A spin glass with local fields on the Shastry–Sutherland lattice, repeating every 24 sites

The infinite Shastry–Sutherland lattice has sites (1,−2), (−2,−1), (2,1), (−1,2), repeated with periods (6,0) and (0,6), with metric R² = x² + y². Spins σ = ±1 have H = −Σ J σσ′ − Σ η σ, with bonds on the pairs at R² = 8 and those at 10. The couplings have periods (18,0) and (0,12). A cell's sites are a (1,−2), b (7,−2), c (13,−2), d (−2,−1), e (4,−1), f (10,−1), g (2,1), h (8,1), i (14,1), j (−1,2), k (5,2), l (11,2), m (1,4), n (7,4), o (13,4), p (−2,5), q (4,5), r (10,5), s (2,7), t (8,7), u (14,7), v (−1,8), w (5,8), x (11,8). Two letters name a bond, which may cross into the next cell. Unless listed, J = 1 and η = 0.

Sample 1: J = −1 on cu, ew, hk, nr, op, ou, pu, rx; η = −1 on d, k, o; η = 1 on g, r; η = −2 on a, b, i; η = 2 on e, f, h, p.
Sample 2: J = −1 on cu, op, pv; η = −1 on j, m; η = −2 on o; η = 2 on e, f, g, s.
Sample 3: J = −1 on ag, dj, gm, io, lr; η = −1 on b; η = 1 on f, p.
Sample 4: J = −1 on ad, ew, fx, gm, il, nq, nr, nt, rx, tx; η = −1 on j; η = 1 on q, v; η = −2 on g; η = 2 on d, p.

Bound each sample's ground-state energy per cell, E₀, over all configurations of the infinite lattice.

Per cell, E = −S + 2W, where S is the sum of the strengths |J| and |η|, and W is that sum over the broken (positive) terms. A loop with a negative product of J, or a path [a…b] with a negative product of J and its two end fields, must break one of these terms. If such loops and paths are weighted so that those through each term add to at most its strength, their total weight is at most W. Those tried here repeat no letter, paths have at most 6 terms, and loops must close in the infinite lattice.

Sample 1 has S = 79. Its shortest candidates have 3 terms ([ae], [ag], [be], [bf], [bh], [ek], [gk], [or], bew, cux, hkn, nrt, opu, puv, rtx), and the best weights give W ≥ 11. Breaking ae, ag, be, bf, bh, cu, hk, or, pu, rt, k in every cell (a single letter is a field) would pay for these, but gives hlrn no break. Allowing up to 4, 5, 6, 7 terms (56, 185, 632, 732 candidates) gives 15, 31/2, 31/2, 16.
The certificate puts weight 1 on cux, rtx, [ae], [bf], [or], [fci], [hli], fhnrl; 1/2 on bew, opu, puv, [bh], [ek], [gk], bekh, ijpo, [age], [dvp], [djp], [gkh], agews, [asmp], [bwqmp], ijmsvuo. So E₀ ≥ −79 + 2·16 = −47.
Setting σ = −1 only on u breaks ew, hk, nr, op, rx, uv, ux, a, b, d, i, k, o, so W = 16 and E₀ = −47. The shortest loops and paths proved 69% of W. A ground state can break terms with spare strength only at zero density, and here these are ad, av, bt, cd, di, dj, dv, fx, gj, gm, jm, kn, kq, lo, mq, nq, nt, qs, qw, sv, sw, tw.

Sample 2 has S = 72. Its shortest candidates have 3 terms ([gj], [gm], [ms], cux, opu, puv), and the best weights give W ≥ 4. Breaking cu, gj, pu, m in every cell would pay for these, but gives ijpo no break. Allowing up to 4, 5 terms (19, 67 candidates) gives 6, 7.
The certificate puts weight 1 on cux, opu, [gm], [gj], mpvs, [flo], [fcio]. So E₀ ≥ −72 + 2·7 = −58.
Setting σ = +1 on the whole cell breaks cu, op, pv, j, m, o, so W = 7 and E₀ = −58. The shortest loops and paths proved 57% of W.

Sample 3 has S = 63. Its shortest candidates have 3 terms ([bf], aeg, dij, gjm, ilo, lor), and the best weights give W ≥ 5. Breaking ae, bf, di, gj, lo in every cell would pay for these, but gives cdji no break. Allowing up to 4 terms (13 candidates) gives 6.
The certificate puts weight 1 on aeg, dij, gjm, ilo, [bf], hlrn. So E₀ ≥ −63 + 2·6 = −51.
Setting σ = +1 on the whole cell breaks ag, dj, gm, io, lr, b, so W = 6 and E₀ = −51. The shortest loops and paths proved 83% of W.

Sample 4 has S = 69. Its shortest candidates have 3 terms ([dj], [jp], adv, bew, cfx, gjm, ilo, knq), and the best weights give W ≥ 7. Breaking ad, be, cf, gj, il, kn, j in every cell would pay for these, but gives aews no break. Allowing up to 4, 5, 6 terms (31, 81, 222 candidates) gives 10, 10, 11.
The certificate puts weight 1 on adv, cfx, gjm, ilo, knq, [jp], hlrn, orxu, [gasv], bhkewt, [gebwq]. So E₀ ≥ −69 + 2·11 = −47.
Setting σ = −1 only on a, e, g, k, n, x breaks as, av, be, cx, gj, hk, hn, il, kq, ux, j, so W = 11 and E₀ = −47. The shortest loops and paths proved 64% of W.

All this took 3 s.